# Onsager's bound, improved by the squares of the random-phase approximation: two C–H σ bonds and one lone pair of oxirane

Oxirane (C₂H₄O, SMILES C1CO1, with its heavy atoms numbered from the left). Bond lengths in Å: C1–H4, C1–H5 1.08. We keep 6 electrons in 5 localized RHF/6-31G orbitals, and freeze the other 18. Filled in the mean field: 1 = σ(C1–H4), 2 = σ(C1–H5), 3 = p(O). Empty: 4 = σ*(C1–H4), 5 = σ*(C1–H5).

H = Σ h_pq E_pq + ½ Σ (pq|rs) (E_pq E_rs − δ_qr E_ps), where E_pq = a†_p↑ a_q↑ + a†_p↓ a_q↓. It is defined by these rounded integrals, in millihartree, with h_pq = h_qp and (pq|rs) = (qp|rs) = (rs|pq). Any others are zero.
h11 = −2766, h22 = −2766, h33 = −2401, h44 = −1865, h55 = −1865, h12 = −122, h13 = 64, h14 = −275, h15 = −18, h23 = −64, h24 = −18, h25 = −275, h34 = 8, h35 = −8, h45 = −8
(11|11) = 699, (11|22) = 407, (11|33) = 281, (11|44) = 644, (11|55) = 413, (22|22) = 699, (22|33) = 281, (22|44) = 413, (22|55) = 644, (33|33) = 767, (33|44) = 285, (33|55) = 285, (44|44) = 643, (44|55) = 417, (55|55) = 643
(12|12) = 16, (13|13) = 2, (14|14) = 159, (15|15) = 21, (23|23) = 2, (24|24) = 21, (25|25) = 159, (34|34) = 8, (35|35) = 8, (45|45) = 21
(11|12) = 16, (11|13) = 9, (11|14) = 7, (11|15) = −3, (11|23) = 4, (11|24) = 30, (11|25) = 99, (11|34) = −25, (11|35) = 10, (11|45) = 3, (22|12) = 16, (22|13) = −4, (22|14) = 99, (22|15) = 30, (22|23) = −9, (22|24) = −3, (22|25) = 7, (22|34) = −10, (22|35) = 25, (22|45) = 3, (33|12) = −8, (33|13) = −8, (33|14) = 42, (33|15) = −14, (33|23) = 8, (33|24) = −14, (33|25) = 42, (33|34) = 48, (33|35) = −48, (33|45) = −23, (44|12) = 10, (44|13) = 8, (44|14) = −9, (44|15) = −5, (44|23) = 4, (44|24) = 22, (44|25) = 103, (44|34) = −25, (44|35) = 9, (44|45) = −2, (55|12) = 10, (55|13) = −4, (55|14) = 103, (55|15) = 22, (55|23) = −8, (55|24) = −5, (55|25) = −9, (55|34) = −9, (55|35) = 25, (55|45) = −2
(12|13) = 1, (12|14) = 10, (12|15) = 15, (12|23) = −1, (12|24) = 15, (12|25) = 10, (12|45) = 14, (13|14) = −11, (13|15) = 2, (13|23) = −1, (13|24) = 3, (13|25) = −2, (13|34) = −1, (13|45) = 3, (14|15) = 4, (14|23) = 2, (14|24) = −7, (14|25) = 42, (14|34) = 7, (14|35) = 3, (14|45) = −9, (15|23) = −3, (15|24) = 13, (15|25) = −7, (15|34) = 1, (15|35) = 1, (15|45) = 18, (23|24) = −2, (23|25) = 11, (23|35) = −1, (23|45) = −3, (24|25) = 4, (24|34) = −1, (24|35) = −1, (24|45) = 18, (25|34) = −3, (25|35) = −7, (25|45) = −9, (34|35) = −6

Proved bounds are rounded outwards, the gaps between them come from the printed numbers, and a number after “at most” is rounded up. Means, estimates and other approximate numbers below are rounded one at a time, so a list of them can miss its exact total in the last digit, and one that shows as zero may just be small. The bounds and gains that are used to compare choices come from unrounded coefficients, so a proof with rounded ones can differ from them. Choices that are combined are tuned again together, so their gains do not simply add.

The aim is to bound the lowest energy E of 6 electrons from below, by writing H as nonnegative operators plus a one-electron operator. Write E12 for E_pq with p = 1 and q = 2, n1 = E11, T12 = E12 + E21 and |A|² = A†A.

## The repulsion as a sum of squares

Measure the densities from their mean-field values: δn1 = n1 − 2, δn2 = n2 − 2, δn3 = n3 − 2, δn4 = n4 and δn5 = n5. Let X_pq be δn_p for p = q and T_pq for p < q, and W = ½ Σ (pq|rs) X_pq X_rs, summed over p ≤ q and r ≤ s. Then H − W = Σ h_pq E_pq + J − S. Here J is the mean field's Hartree potential less its Hartree energy, and S = ½ Σ (pr|rq) E_pq is the self-interaction:
J = −8206 + 2774 n1 + 2774 n2 + 2658 n3 + 2684 n4 + 2684 n5 + 48 T12 − 6 T13 + 296 T14 + 26 T15 + 6 T23 + 26 T24 + 296 T25 + 26 T34 − 26 T35 − 34 T45
S = 448.5 n1 + 448.5 n2 + 393.5 n3 + 426 n4 + 426 n5 + 8.5 T12 + 4 T13 + 15 T14 + 10 T15 − 4 T23 + 10 T24 + 15 T25 + 5 T34 − 5 T35 − T45

Completing the square in each X in turn (a Cholesky factorization) writes W as a sum of squares of Hermitian operators, whose weights are all positive: δn1 350, δn2 231, δn3 312, δn4 23, δn5 23, T12 7.1, T13 0.75, T14 33, T15 1.5, T23 0.30, T24 1.2, T25 13, T34 0.48, T35 0.43, T45 0.019. Dropping W, as Onsager did, leaves
H ≥ −8206 − 440.5 n1 − 440.5 n2 − 136.5 n3 + 393 n4 + 393 n5 − 82.5 T12 + 54 T13 + 6 T14 − 2 T15 − 54 T23 − 2 T24 + 6 T25 + 29 T34 − 29 T35 − 41 T45
A one-electron operator is least when the lowest eigenvectors of its matrix are filled with two electrons each. Its eigenvalues, rounded down, are −523.1, −381.9, −115.9, 352 and 437.1, so E ≥ −8206 − 2·523.1 − 2·381.9 − 2·115.9 = −10247.8. Here and below, weights and slacks are shown rounded, but the weights' signs and the bounds on the eigenvalues were checked in exact arithmetic.

## A trial state

H is small enough to diagonalize numerically, so we use the ground state and its energy to choose a short trial state, allowing up to seven configurations and 26 determinants in all. For an upper bound, mix these configurations, where |↑↓220⟩ means a†_1↑ a†_2↓ a†_3↑ a†_3↓ a†_4↑ a†_4↓ acting on the vacuum, and so on:
φ1 = |22200⟩
φ2 = |20202⟩ + |02220⟩
φ3 = |↑↑2↓↓⟩ + |↑↓2↑↓⟩ − 2|↑↓2↓↑⟩ − 2|↓↑2↑↓⟩ + |↓↑2↓↑⟩ + |↓↓2↑↑⟩
φ4 = |↑↓220⟩ − |↓↑220⟩ + |↑↓202⟩ − |↓↑202⟩
φ5 = |2↑↓02⟩ − |2↓↑02⟩ − |↑2↓20⟩ + |↓2↑20⟩
φ6 = |20220⟩ + |02202⟩
The determinant |22200⟩ has the energy −2·2766 − 2·2766 − 2·2401 + 699 + 699 + 767 + 4·407 + 4·281 + 4·281 − 2·16 − 2·2 − 2·2 = −9865. By the Slater–Condon rules, the lower triangle of ⟨φi|H + 9865|φj⟩ is
φ1: 0
φ2: 318, 3528
φ3: −252, −336, 22626
φ4: 28, −376, −576, 7332
φ5: 28, −232, 0, −216, 6880
φ6: 42, 74, 168, −376, −4, 4824
Take ψ = 100 φ1 − 9 φ2 + φ3 − φ4 − φ5 − φ6. Then ⟨ψ|H + 9865|ψ⟩ = −318910 and ⟨ψ|ψ⟩ = 10184, so E ≤ −9865 − 318910/10184 ≤ −9896.3.

## Where the slack is

Dropping W treats every X as if it could stay at zero. But in |22200⟩ a transition density T_ia, from an orbital i to an emptier orbital a, has ⟨T_ia²⟩ = n_i − n_a, so the loss should be near ½ Σ (n_i − n_a)(ia|ia) = 159 + 21 + 21 + 159 + 8 + 8 = 376. The bounds are in fact about 351.5 apart, of which ⟨W⟩ in ψ is 315.7, and 35.8 is the one-electron operator's mean in ψ above its minimum.

## Squares that nearly vanish on the ground state

The de-excitation E_ia gives zero on the mean-field state, so a square built around it wastes little. With a little T_ia added, w E_ia + c T_ia = (w + c) E_ia + c E_ai has the form of an annihilation operator of the random-phase approximation. For any C = Σ c_pq X_pq and w > 0,
|w E_ia + C|²/w = w E_ai E_ia + ½ (T_ia C + C T_ia) + C²/w + ½ [E_ai − E_ia, C].
The two middle terms come out of W. The commutator is a one-electron operator, by [E_pq, E_rs] = δ_qr E_ps − δ_ps E_rq. The first term has to be paid for by the gap between the two orbitals' levels, which are the coefficients of n_i and n_a in the bound on H above. The operator E_ai E_ia is at most 2, and vanishes if a is empty or i is full, so for any split w = u + v with u, v ≥ 0,
2u (2 − n_i) + 2v n_a − w E_ai E_ia ≥ 0.
Subtracting this from H raises level i by 2u and lowers level a by 2v. For an estimate take C = c T_ia alone. It uses up the term ½ K T_ia² of W, where K = (ia|ia), when c + c²/w = K/2, and its commutator c (n_a − n_i) then gains c for each electron that i has more than a. The levels meet when 2w + 2c reaches their gap Δ, which gives c = KΔ/(2K + 2Δ).

| excitation i → a | K | Δ | c | w | estimated gain |
| --- | --- | --- | --- | --- | --- |
| 1 → 4 | 159 | 833.5 | 67 | 350 | 134 |
| 1 → 5 | 21 | 833.5 | 10 | 407 | 20 |
| 2 → 4 | 21 | 833.5 | 10 | 407 | 20 |
| 2 → 5 | 159 | 833.5 | 67 | 350 | 134 |
| 3 → 4 | 8 | 529.5 | 4 | 261 | 8 |
| 3 → 5 | 8 | 529.5 | 4 | 261 | 8 |

Excitations that share an orbital have to share its distance from the Fermi level, so begin with the best set that share none, leaving out any that gains under a tenth as much as the largest. That is 1 → 4 and 2 → 5, for an estimated gain of 268. Once T_ia² is used up, W can stay positive only if its other terms with T_ia go too. So each further X_pq enters C with about (ia|pq)/(1 + 2c/w), less whatever any other squares already take of that coupling. Since all the levels have to fit around one Fermi level, we take w and its split into u and v from a numerical optimization of every coefficient, and then tune them to suit this rule for C.

For 1 → 4 take u = 280 and v = 0:
1120 − 560 n1 − 280 E41E14 ≥ 0
|280 E14 + C14|²/280 ≥ 0, with C14 = 64 T14 + 67.9 δn2 + 26.9 δn3 − 11.2 δn4 + 71.4 δn5 + 6.4 T12 − 7.5 T13 + 3.1 T15 + 0.8 T23 − 5 T24 + 14.4 T25 + 5 T34 + 2.4 T35 − 5.8 T45
½ [E41 − E14, C14] = −64 n1 + 64 n4 + 2.5 T12 − 2.5 T13 + 5.6 T14 + 2.9 T15 + 3.2 T24 − 3.75 T34 + 1.55 T45

For 2 → 5 take u = 280 and v = 0:
1120 − 560 n2 − 280 E52E25 ≥ 0
|280 E25 + C25|²/280 ≥ 0, with C25 = 64 T25 + 67.9 δn1 + 26.9 δn3 + 71.4 δn4 − 11.2 δn5 + 6.4 T12 − 0.8 T13 + 14.4 T14 − 5 T15 + 7.5 T23 + 3.1 T24 − 2.4 T34 − 5 T35 − 5.8 T45
½ [E52 − E25, C25] = −64 n2 + 64 n5 + 2.5 T12 + 3.2 T15 + 2.5 T23 + 2.9 T24 + 5.6 T25 + 3.75 T35 + 1.55 T45

Subtract all these nonnegative operators from H. An exact Cholesky factorization confirms that what remains of W is still a sum of squares. Its terms in the T_ia² are roughly
0.13 T14² + 10 T15² + 10 T24² + 0.13 T25² + 3.9 T34² + 3.9 T35²
Dropping it leaves
H ≥ −10446 + 183.5 n1 + 183.5 n2 − 136.5 n3 + 329 n4 + 329 n5 − 87.5 T12 + 56.5 T13 + 0.4 T14 − 8.1 T15 − 56.5 T23 − 8.1 T24 + 0.4 T25 + 32.75 T34 − 32.75 T35 − 44.1 T45
Its eigenvalues, rounded down, are −155.3, 95.6, 283, 285.2 and 379.8, so E ≥ −10446 − 2·155.3 + 2·95.6 + 2·283 = −9999.4.

The lower bound is at most 103.1 below the upper bound. Evaluating each nonnegative part in ψ shows where that slack lies.

| part | slack |
| --- | --- |
| the bound on E41E14 | 4.9 |
| the square for 1 → 4 | 8.0 |
| the bound on E52E25 | 4.9 |
| the square for 2 → 5 | 8.0 |
| what remains of W | 58.4 |
| the one-electron part | 18.8 |
| rounding of the total and of the rows above | 0.1 |

## What to add next

- A square for another excitation takes its exchange integral out of W, but competes for the same gaps.
- The bound on E_ai E_ia is loose when both electrons have moved from i to a. Squares of pair operators can put that slack to use. A plain square leaves a loss of K − 2c = K²/(K + Δ), which is roughly twice the pair's true correlation energy, so they should win back about half of that.
- Any sum q of the δn is an integer, so q(q + 1) ≥ 0 and q(q − 1) ≥ 0. Subtracting a multiple of the first spends some of W to lower those orbitals' levels, and of the second to raise them, which can leave more room for u and v.
- A leftover term in T_ia lets the one-electron part mix i and a without paying any repulsion. Centring the squares on another density adds that density's potential, which can cancel the term.

With every coefficient optimized numerically, the inequalities used so far would give about −9998.2. The table has a selection of candidates. The last column is how much each candidate would add to that, optimized in the same way (computed, not proved).

| candidate | evidence | gain |
| --- | --- | --- |
| a square for 1 → 5 | what remains of W's T15² term is 20 in ψ, and level 5 is now 146 above level 1 | 12.6 |
| a square for 2 → 4 | what remains of W's T24² term is 20 in ψ, and level 4 is now 146 above level 2 | 12.6 |
| a square for 3 → 4 | what remains of W's T34² term is 8 in ψ, and level 4 is now 466 above level 3 | 10.9 |
| a square for 3 → 5 | what remains of W's T35² term is 8 in ψ, and level 5 is now 466 above level 3 | 10.9 |
| pair squares for 1 → 4 | ½ K²/(K + Δ) ≈ 12.7 | 11.0 |
| pair squares for 2 → 5 | ½ K²/(K + Δ) ≈ 12.7 | 11.0 |
| a downward shift of levels 1 and 4 | now at 184 and 329 | 0.0 |
| an upward shift of levels 1 and 4 | now at 184 and 329 | 0.1 |
| new centres | T34 has the coefficient 33, and level 4 is now 466 above level 3 | 5.3 |

Go through the best candidates in order of gain, keeping each that still adds enough to those already kept, up to three now and two more in a second and last round. What counts as enough is set afresh in each round, from its best gain and the distance to the upper bound. Take a square for 1 → 5, a square for 2 → 4 and pair squares for 1 → 4, for a bound of about −9957.0.

After that the others would add: a square for 3 → 4, 10.2; a square for 3 → 5, 10.0; pair squares for 2 → 5, 12.0; a downward shift of levels 1 and 4, 0.0; an upward shift of levels 1 and 4, 0.3; new centres, 2.3.

Take pair squares for 2 → 5 and a square for 3 → 4 as well, for a bound of about −9934.9.

## The improved proof

Start again from Onsager's form of H, with new weights and with operators D in place of the C. The weights are found as before, and the D follow the same rule as the C. With that rule and the rounding, the proof can fall short of the optimized bound.

With the pair operator P_p = a_p↓ a_p↑, the bound on E_ai E_ia still holds after subtracting 2u |P_i†|² + 2v |P_a|². Put in their place 2u |P_i† + t P_a†|² + 2v |P_a + t P_i|², which nearly vanish if −t is near the amplitude for moving the pair from i to a. Since 2 (P_a†P_i + P_i†P_a) = T_ia² − 2 E_ai E_ia + n_a − n_i, 2|P_i|² ≤ n_i and 2|P_a†|² ≤ 2 − n_a, that gives
2u (2 − n_i) + 2v n_a + ½ s (T_ia² + n_a − n_i) + u t² (2 − n_a) + v t² n_i − w E_ai E_ia ≥ 0,
where s = 2 (u + v) t and w = u + v + s. We round u t² and v t² up.

For 1 → 4 take u = 220, v = 0 and s = 58, so that t ≈ 0.13:
887.8 − 469 n1 + 25.1 n4 + 29 T14² − 278 E41E14 ≥ 0
|278 E14 + D14|²/278 ≥ 0, with D14 = 42.8 T14 − 0.2 δn1 + 75.5 δn2 + 28.4 δn3 − 13 δn4 + 79.8 δn5 + 7.1 T12 − 8.3 T13 + 3.1 T15 + 0.8 T23 − 5.1 T24 + 16.1 T25 + 5.2 T34 + 2.9 T35 − 6.2 T45
½ [E41 − E14, D14] = −42.8 n1 + 42.8 n4 + 2.55 T12 − 2.6 T13 + 6.4 T14 + 3.1 T15 + 3.55 T24 − 4.15 T34 + 1.55 T45

For 2 → 5 take u = 220, v = 0 and s = 58, so that t ≈ 0.13:
887.8 − 469 n2 + 25.1 n5 + 29 T25² − 278 E52E25 ≥ 0
|278 E25 + D25|²/278 ≥ 0, with D25 = 42.8 T25 + 75 δn1 − 0.8 δn2 + 29.9 δn3 + 79.3 δn4 − 13.6 δn5 + 7.1 T12 − 0.8 T13 + 16.1 T14 − 4.9 T15 + 8.3 T23 + 3.2 T24 − 2.6 T34 − 5.6 T35 − 6.2 T45
½ [E52 − E25, D25] = −42.8 n2 + 42.8 n5 + 2.45 T12 + 3.55 T15 + 2.8 T23 + 3.1 T24 + 6.4 T25 + 4.15 T35 + 1.6 T45

For 1 → 5 take u = 44 and v = 0:
176 − 88 n1 − 44 E51E15 ≥ 0
|44 E15 + D15|²/44 ≥ 0, with D15 = 8.2 T15 − 3.4 δn1 + 21.4 δn2 − 9.1 δn3 − 3.6 δn4 + 15.2 δn5 + 9.4 T12 + 1.3 T13 + 0.5 T14 − 1.8 T23 + 5.4 T24 − 0.8 T25 + 0.5 T34 + 0.7 T35 + 11.2 T45
½ [E51 − E15, D15] = −8.2 n1 + 8.2 n5 + 0.4 T12 − 0.35 T13 − 5.6 T14 − 9.3 T15 + 4.7 T25 + 0.65 T35 + 0.25 T45

For 2 → 4 take u = 31 and v = 0:
124 − 62 n2 − 31 E42E24 ≥ 0
|31 E24 + D24|²/31 ≥ 0, with D24 = 7.7 T24 + 19.1 δn1 − 3.8 δn2 − 7 δn3 + 13.4 δn4 − 3.8 δn5 + 8.5 T12 + 1.6 T13 − 0.6 T14 + 3.8 T15 − 1.1 T23 + 0.4 T25 − 0.4 T34 − 0.7 T35 + 10.1 T45
½ [E42 − E24, D24] = −7.7 n2 + 7.7 n4 + 0.3 T12 + 4.25 T14 + 0.2 T23 − 8.6 T24 − 5.05 T25 − 0.55 T34 + 0.2 T45

For 3 → 4 take u = 17 and v = 0:
68 − 34 n3 − 17 E43E34 ≥ 0
|17 E34 + D34|²/17 ≥ 0, with D34 = 3.2 T34 − 16.7 δn1 − 9.7 δn2 + 34.4 δn3 − 16.4 δn4 − 9.2 δn5 − 0.1 T12 − 0.5 T13 + 0.3 T14 + 0.2 T15 + 0.1 T23 − 0.2 T24 − 0.2 T25 − 4.5 T35 + 0.1 T45
½ [E43 − E34, D34] = −3.2 n3 + 3.2 n4 − 0.15 T13 − 0.25 T14 + 0.1 T23 + 0.05 T24 + 25.4 T34 − 0.05 T35 − 2.25 T45

Subtract all these nonnegative operators from H. An exact Cholesky factorization confirms that what remains of W is still a sum of squares. Its terms in the T_ia² are roughly
0.16 T14² + 0.18 T15² + 0.092 T24² + 0.16 T25² + 0.065 T34² + 2.6 T35²
Dropping it leaves
H ≥ −10349.6 + 167.5 n1 + 141 n2 − 99.3 n3 + 314.2 n4 + 316.9 n5 − 88.2 T12 + 57.1 T13 + 1.2 T14 + 0.65 T15 − 57.1 T23 − 0.1 T24 − 0.05 T25 + 8.3 T34 − 33.75 T35 − 42.35 T45
Its eigenvalues, rounded down, are −120.1, 65.2, 260.4, 274.4 and 360.2, so E ≥ −10349.6 − 2·120.1 + 2·65.2 + 2·260.4 = −9938.6.

The lower bound is at most 42.3 below the upper bound. Evaluating each nonnegative part in ψ shows where that slack lies.

| part | slack |
| --- | --- |
| the bound on E41E14 | 1.4 |
| the square for 1 → 4 | 1.9 |
| the bound on E52E25 | 1.4 |
| the square for 2 → 5 | 1.9 |
| the bound on E51E15 | 1.6 |
| the square for 1 → 5 | 4.1 |
| the bound on E42E24 | 1.1 |
| the square for 2 → 4 | 4.5 |
| the bound on E43E34 | 0.0 |
| the square for 3 → 4 | 3.6 |
| what remains of W | 8.6 |
| the one-electron part | 12.3 |
| rounding of the total and of the rows above | −0.1 |

## Result

So −9938.6 ≤ E ≤ −9896.3 is proved for this Hamiltonian. The window is 42.3 millihartree wide, against the 31.3 by which the upper bound lies below the mean-field determinant. Diagonalizing in floating point gives E ≈ −9896.9, which isn't part of the proof.

# The same method for one C–O σ and one π bond and one lone pair of FeH(CO)₃⁻

FeH(CO)₃⁻, tetrahedral at the metal. Bond lengths in Å: C5–O6 1.15. We keep 6 electrons in 5 localized RHF/6-31G orbitals, and freeze the other 64. Filled in the mean field: 1 = σ(C5–O6), 2 = sp(C5), 3 = π(C5–O6). Empty: 4 = π*(C5–O6), 5 = σ*(C5–O6). The exchange integrals (pq|pq) listed below are rounded up, to keep the repulsion positive.

H = Σ h_pq E_pq + ½ Σ (pq|rs) (E_pq E_rs − δ_qr E_ps), where E_pq = a†_p↑ a_q↑ + a†_p↓ a_q↓. It is defined by these rounded integrals, in millihartree, with h_pq = h_qp and (pq|rs) = (qp|rs) = (rs|pq). Any others are zero.
h11 = −4267, h22 = −2687, h33 = −3009, h44 = −2544, h55 = −2355, h12 = −34, h13 = 6, h14 = 11, h15 = 140, h23 = 7, h24 = 13, h25 = −118, h34 = 79, h35 = −6, h45 = −16
(11|11) = 935, (11|22) = 422, (11|33) = 662, (11|44) = 569, (11|55) = 769, (22|22) = 633, (22|33) = 361, (22|44) = 493, (22|55) = 467, (33|33) = 623, (33|44) = 508, (33|55) = 584, (44|44) = 547, (44|55) = 556, (55|55) = 698
(12|12) = 9, (13|13) = 84, (14|14) = 27, (15|15) = 167, (23|23) = 19, (24|24) = 67, (25|25) = 39, (34|34) = 142, (35|35) = 33, (45|45) = 42
(11|12) = −27, (11|13) = −2, (11|14) = −4, (11|15) = −107, (11|23) = −1, (11|24) = −2, (11|25) = 64, (11|34) = −75, (11|35) = 3, (11|45) = 7, (22|13) = −1, (22|14) = −1, (22|15) = 75, (22|23) = −3, (22|24) = −7, (22|25) = −62, (22|34) = 105, (22|35) = −1, (22|45) = −4, (33|12) = −15, (33|13) = −3, (33|14) = −1, (33|15) = −98, (33|25) = 45, (33|34) = −115, (33|35) = 3, (33|45) = 6, (44|12) = 1, (44|13) = 2, (44|14) = 1, (44|15) = 10, (44|23) = 2, (44|24) = 3, (44|25) = 10, (44|34) = 20, (44|35) = 2, (44|45) = 4, (55|12) = −17, (55|13) = −1, (55|14) = −3, (55|15) = −54, (55|23) = −1, (55|24) = −2, (55|25) = 34, (55|34) = −34, (55|35) = 2, (55|45) = 5
(12|15) = 26, (12|24) = −1, (12|25) = 4, (12|34) = 20, (12|45) = −1, (13|14) = −9, (13|15) = 3, (13|23) = 9, (13|24) = 29, (13|25) = −1, (13|34) = 4, (13|35) = −15, (13|45) = 49, (14|15) = 3, (14|23) = 13, (14|24) = 16, (14|25) = −1, (14|34) = 3, (14|35) = 27, (14|45) = 6, (15|25) = −25, (15|34) = 116, (15|45) = −3, (23|24) = 34, (23|25) = −1, (23|34) = 1, (23|35) = 12, (23|45) = 11, (24|25) = −2, (24|34) = 2, (24|35) = 12, (24|45) = 26, (25|34) = −25, (25|45) = 1, (34|35) = 1, (34|45) = −2, (35|45) = 1

The aim is to bound the lowest energy E of 6 electrons from below, by writing H as nonnegative operators plus a one-electron operator.

## The repulsion as a sum of squares

Measure the densities from their mean-field values: δn1 = n1 − 2, δn2 = n2 − 2, δn3 = n3 − 2, δn4 = n4 and δn5 = n5. Then H − W = Σ h_pq E_pq + J − S.
J = −10162 + 4038 n1 + 2832 n2 + 3292 n3 + 3140 n4 + 3640 n5 − 84 T12 − 12 T13 − 12 T14 − 260 T15 − 8 T23 − 18 T24 + 94 T25 − 170 T34 + 10 T35 + 18 T45
S = 611 n1 + 383.5 n2 + 450.5 n3 + 412.5 n4 + 489.5 n5 − 13.5 T12 − T13 − 1.5 T14 − 83 T15 − 0.5 T23 − T24 + 18 T25 − 34.5 T34 + 2.5 T35 + 5.5 T45

Completing the square in each X in turn (a Cholesky factorization) writes W as a sum of squares of Hermitian operators, whose weights are all positive: δn1 468, δn2 221, δn3 73, δn4 20, δn5 13, T12 2.7, T13 42, T14 13, T15 28, T23 5.2, T24 1.1, T25 1.6, T34 2.5, T35 2.2, T45 3.2. Dropping W, as Onsager did, leaves
H ≥ −10162 − 840 n1 − 238.5 n2 − 167.5 n3 + 183.5 n4 + 795.5 n5 − 104.5 T12 − 5 T13 + 0.5 T14 − 37 T15 − 0.5 T23 − 4 T24 − 42 T25 − 56.5 T34 + 1.5 T35 − 3.5 T45
Its eigenvalues, rounded down, are −858.9, −222.2, −176.4, 192.3 and 797.8, so E ≥ −10162 − 2·858.9 − 2·222.2 − 2·176.4 = −12677.

## A trial state

H is small enough to diagonalize numerically, so we use the ground state and its energy to choose a short trial state, allowing up to seven configurations and 26 determinants in all. For an upper bound, mix these configurations, where |22↑↓0⟩ means a†_1↑ a†_1↓ a†_2↑ a†_2↓ a†_3↑ a†_4↓ acting on the vacuum, and so on:
φ1 = |22200⟩
φ2 = |22020⟩
φ3 = |↑2↑↓↓⟩ − 2|↑2↓↑↓⟩ + |↑2↓↓↑⟩ + |↓2↑↑↓⟩ − 2|↓2↑↓↑⟩ + |↓2↓↑↑⟩
φ4 = |02202⟩
φ5 = |20220⟩
φ6 = 2|2↑↑↓↓⟩ − |2↑↓↑↓⟩ − |2↑↓↓↑⟩ − |2↓↑↑↓⟩ − |2↓↑↓↑⟩ + 2|2↓↓↑↑⟩
φ7 = |22↑↓0⟩ − |22↓↑0⟩
The determinant |22200⟩ has the energy −2·4267 − 2·2687 − 2·3009 + 935 + 633 + 623 + 4·422 + 4·662 + 4·361 − 2·9 − 2·84 − 2·19 = −12179. By the Slater–Condon rules, the lower triangle of ⟨φi|H + 12179|φj⟩ is
φ1: 0
φ2: 142, 1028
φ3: 696, 402, 29046
φ4: 167, 0, 402, 3497
φ5: 67, 19, 0, 0, 1094
φ6: −222, −150, 102, 0, −72, 19086
φ7: −2, 268, 636, 0, −68, −294, 1158
Take ψ = 200 φ1 − 26 φ2 − 4 φ3 − 9 φ4 − 11 φ5 + 2 φ6 + 8 φ7. Then ⟨ψ|H + 12179|ψ⟩ = −1953717 and ⟨ψ|ψ⟩ = 41246, so E ≤ −12179 − 1953717/41246 ≤ −12226.3.

## Where the slack is

Dropping W treats every X as if it could stay at zero. But in |22200⟩ a transition density T_ia, from an orbital i to an emptier orbital a, has ⟨T_ia²⟩ = n_i − n_a, so the loss should be near ½ Σ (n_i − n_a)(ia|ia) = 27 + 167 + 67 + 39 + 142 + 33 = 475. The bounds are in fact about 450.7 apart, of which ⟨W⟩ in ψ is 403.0, and 47.6 is the one-electron operator's mean in ψ above its minimum. Rounding accounts for the remaining 0.1.

## Squares that nearly vanish on the ground state

| excitation i → a | K | Δ | c | w | estimated gain |
| --- | --- | --- | --- | --- | --- |
| 1 → 4 | 27 | 1023.5 | 13 | 499 | 26 |
| 1 → 5 | 167 | 1635.5 | 76 | 742 | 152 |
| 2 → 4 | 67 | 422 | 29 | 182 | 58 |
| 2 → 5 | 39 | 1034 | 19 | 498 | 38 |
| 3 → 4 | 142 | 351 | 50.5 | 125 | 101 |
| 3 → 5 | 33 | 963 | 16 | 466 | 32 |

Excitations that share an orbital have to share its distance from the Fermi level, so begin with the best set that share none, leaving out any that gains under a tenth as much as the largest. That is 1 → 5 and 3 → 4, for an estimated gain of 253. Once T_ia² is used up, W can stay positive only if its other terms with T_ia go too. So each further X_pq enters C with about (ia|pq)/(1 + 2c/w), less whatever any other squares already take of that coupling.

For 1 → 5 take u = 430 and v = 200:
1720 − 860 n1 + 400 n5 − 630 E51E15 ≥ 0
|630 E15 + C15|²/630 ≥ 0, with C15 = 73.4 T15 − 81 δn1 + 51 δn2 − 69 δn3 + 6 δn4 − 41 δn5 + 20 T12 + 2 T13 + 2 T14 − 18 T25 + 76.5 T34 − 2 T45
½ [E51 − E15, C15] = −73.4 n1 + 73.4 n5 + 9 T12 + T14 − 20 T15 + 10 T25 + T35 + T45

For 3 → 4 take u = 93 and v = 0:
372 − 186 n3 − 93 E43E34 ≥ 0
|93 E34 + C34|²/93 ≥ 0, with C34 = 41.7 T34 − 29 δn1 + 48 δn2 − 51 δn3 + 10 δn4 − 13 δn5 + 8 T12 + 2 T13 + T14 + 11.3 T15 + T23 + T24 − 11 T25 + T35 − T45
½ [E43 − E34, C34] = −41.7 n3 + 41.7 n4 − 0.5 T13 + T14 − 0.5 T23 + 0.5 T24 − 30.5 T34 + 0.5 T35 + 0.5 T45

Subtract all these nonnegative operators from H. An exact Cholesky factorization confirms that what remains of W is still a sum of squares. Its terms in the T_ia² are roughly
13 T14² + 0.18 T15² + 33 T24² + 18 T25² + 1.3 T34² + 16 T35²
Dropping it leaves
H ≥ −12254 + 93.4 n1 − 238.5 n2 + 60.2 n3 + 141.8 n4 + 322.1 n5 − 113.5 T12 − 4.5 T13 − 1.5 T14 − 17 T15 − 4.5 T24 − 52 T25 − 26 T34 − 5 T45
Its eigenvalues, rounded down, are −278.7, 52.4, 128.6, 149.3 and 327.1, so E ≥ −12254 − 2·278.7 + 2·52.4 + 2·128.6 = −12449.4.

The lower bound is at most 223.1 below the upper bound.

| part | slack |
| --- | --- |
| the bound on E51E15 | 4.4 |
| the square for 1 → 5 | 8.6 |
| the bound on E43E34 | 3.3 |
| the square for 3 → 4 | 18.8 |
| what remains of W | 157.9 |
| the one-electron part | 30.0 |
| rounding of the total and of the rows above | 0.1 |

## What to add next

With every coefficient optimized numerically, the inequalities used so far would give about −12445.0. The table has a selection of candidates. The last column is how much each candidate would add to that, optimized in the same way (computed, not proved).

| candidate | evidence | gain |
| --- | --- | --- |
| a square for 1 → 4 | what remains of W's T14² term is 26 in ψ, and level 4 is now 48 above level 1 | 26.3 |
| a square for 2 → 4 | what remains of W's T24² term is 59 in ψ, and level 4 is now 380 above level 2 | 34.5 |
| a square for 2 → 5 | what remains of W's T25² term is 35 in ψ, and level 5 is now 561 above level 2 | 37.6 |
| a square for 3 → 5 | what remains of W's T35² term is 32 in ψ, and level 5 is now 262 above level 3 | 23.8 |
| pair squares for 1 → 5 | ½ K²/(K + Δ) ≈ 7.7 | 6.5 |
| pair squares for 3 → 4 | ½ K²/(K + Δ) ≈ 20.5 | 19.9 |
| a downward shift of levels 1 and 5 | now at 93 and 322 | 0.0 |
| an upward shift of levels 3 and 4 | now at 60 and 142 | 0.3 |
| new centres | T34 has the coefficient −26, and level 4 is now 82 above level 3 | 21.3 |

Take a square for 2 → 5, a square for 2 → 4 and a square for 1 → 4, for a bound of about −12348.3.

After that the others would add: a square for 3 → 5, 18.7; pair squares for 1 → 5, 8.4; pair squares for 3 → 4, 19.7; a downward shift of levels 1 and 5, 0.0; an upward shift of levels 3 and 4, 0.5; new centres, 30.7.

Take new centres and pair squares for 3 → 4 as well, for a bound of about −12306.7.

## The improved proof

Start again from Onsager's form of H, with new weights and with operators D in place of the C.

For 1 → 5 take u = 302 and v = 192:
1208 − 604 n1 + 384 n5 − 494 E51E15 ≥ 0
|494 E15 + D15|²/494 ≥ 0, with D15 = 70.4 T15 − 74 δn1 + 43 δn2 − 61 δn3 + 5 δn4 − 38 δn5 + 18 T12 + 2 T13 + 1.8 T14 − 0.2 T24 − 14.4 T25 + 66.6 T34 − 2 T45
½ [E51 − E15, D15] = −70.4 n1 + 70.4 n5 + 7.2 T12 + T14 − 18 T15 + 9 T25 + T35 + 0.9 T45

For 3 → 4 take u = 113, v = 0 and s = 46, so that t ≈ 0.20:
461.4 − 249 n3 + 18.3 n4 + 23 T34² − 159 E43E34 ≥ 0
|159 E34 + D34|²/159 ≥ 0, with D34 = 32 T34 − 36 δn1 + 63 δn2 − 68 δn3 + 14 δn4 − 15 δn5 + 11 T12 + 2 T13 + 1.2 T14 + 21.4 T15 + 0.8 T24 − 9.3 T25 + T35 − T45
½ [E43 − E34, D34] = −32 n3 + 32 n4 − 0.6 T13 + T14 − 0.4 T23 − 41 T34 + 0.5 T35 + 0.5 T45

For 2 → 5 take u = 0 and v = 107:
214 n5 − 107 E52E25 ≥ 0
|107 E25 + D25|²/107 ≥ 0, with D25 = 15.9 T25 + 43 δn1 − 40 δn2 + 26 δn3 + 9 δn4 + 23 δn5 + 5 T12 − 0.3 T14 − 3.1 T15 − 0.7 T24 − 6.2 T34 + T45
½ [E52 − E25, D25] = −15.9 n2 + 15.9 n5 + 1.55 T12 + 2.5 T15 − 0.5 T24 − 31.5 T25 − 0.35 T45

For 2 → 4 take u = 105 and v = 0:
420 − 210 n2 − 105 E42E24 ≥ 0
|105 E24 + D24|²/105 ≥ 0, with D24 = 26.4 T24 − δn1 − 5 δn2 + δn3 + 2 δn4 − δn5 − T12 + 20 T13 + 6.8 T14 + 22 T23 − 0.7 T25 + 0.5 T34 + 6 T35 + 17 T45
½ [E42 − E24, D24] = −26.4 n2 + 26.4 n4 − 3.4 T12 − 0.5 T14 − 0.25 T23 − 3.5 T24 − 8.5 T25 + 11 T34 − 0.35 T45

For 1 → 4 take u = 67 and v = 0:
268 − 134 n1 − 67 E41E14 ≥ 0
|67 E14 + D14|²/67 ≥ 0, with D14 = 11 T14 − 2 δn1 − δn2 − 2 δn5 − 9 T13 + 0.2 T15 + 8 T23 + 4.3 T24 − 0.2 T25 + 0.5 T34 + 20 T35 + 3 T45
½ [E41 − E14, D14] = −11 n1 + 11 n4 − 2.15 T12 − 0.25 T13 − T14 − 1.5 T15 − 4.5 T34 + 0.1 T45

To recentre, replace each X by X − x in the D and in what remains of W, and each E_ia in its square by E_ia − x_ia/2. These squares stay nonnegative, and the commutators don't change. The x are tuned numerically along with the weights, and x_ia tends to have the opposite sign to the leftover coefficient of T_ia:
−0.02 for δn1, −0.04 for δn2, −0.08 for δn3, 0.12 for δn4, 0.02 for δn5, 0.12 for T12, −0.02 for T24, 0.1 for T25, 0.08 for T34, 0.1 for T45
The old squares minus the new ones is linear in the X, and joins the one-electron part. It is Σ (pq|rs) x_pq (X_rs − ½ x_rs) + ½ Σ (w − 2s) x_ia (T_ia − ½ x_ia). That comes to
17.4098 − 6.98 n1 + 7.8 n2 − 10.78 n3 + 8.08 n4 − 0.92 n5 + 4.52 T12 + 5.08 T13 + 0.68 T14 + 16.7 T15 + 0.76 T23 + 0.69 T24 + 7.35 T25 + 21.92 T34 − 0.04 T35 + 3.62 T45

Subtract all these nonnegative operators from H. An exact Cholesky factorization confirms that what remains of W is still a sum of squares. Its terms in the T_ia² are roughly
0.24 T14² + 0.097 T15² + 0.18 T24² + 0.27 T25² + 0.22 T34² + 10 T35²
Dropping it leaves
H ≥ −12501.9902 − 27.58 n1 + 21.6 n2 + 102.72 n3 + 103.88 n4 + 110.28 n5 − 103.18 T12 + 0.93 T13 + 0.68 T14 − 3.3 T15 + 0.91 T23 + 0.69 T24 − 3.65 T25 − 0.08 T34 − 0.04 T35 − 0.68 T45
Its eigenvalues, rounded down, are −109.2, 102.6, 103, 103.8 and 110.5, so E ≥ −12501.9902 − 2·109.2 + 2·102.6 + 2·103 = −12309.1902.

The lower bound is at most 82.9 below the upper bound.

| part | slack |
| --- | --- |
| the bound on E51E15 | 3.5 |
| the square for 1 → 5 | 11.2 |
| the bound on E43E34 | 1.6 |
| the square for 3 → 4 | 4.6 |
| the bound on E52E25 | 1.9 |
| the square for 2 → 5 | 6.0 |
| the bound on E42E24 | 0.7 |
| the square for 2 → 4 | 7.6 |
| the bound on E41E14 | 1.2 |
| the square for 1 → 4 | 15.8 |
| what remains of W | 26.4 |
| the one-electron part | 2.3 |
| rounding of the total and of the rows above | 0.1 |

## Result

So, rounding outwards, −12309.2 ≤ E ≤ −12226.3 is proved for this Hamiltonian. The window is 82.9 millihartree wide, against the 47.3 by which the upper bound lies below the mean-field determinant. Diagonalizing in floating point gives E ≈ −12229.7, which isn't part of the proof.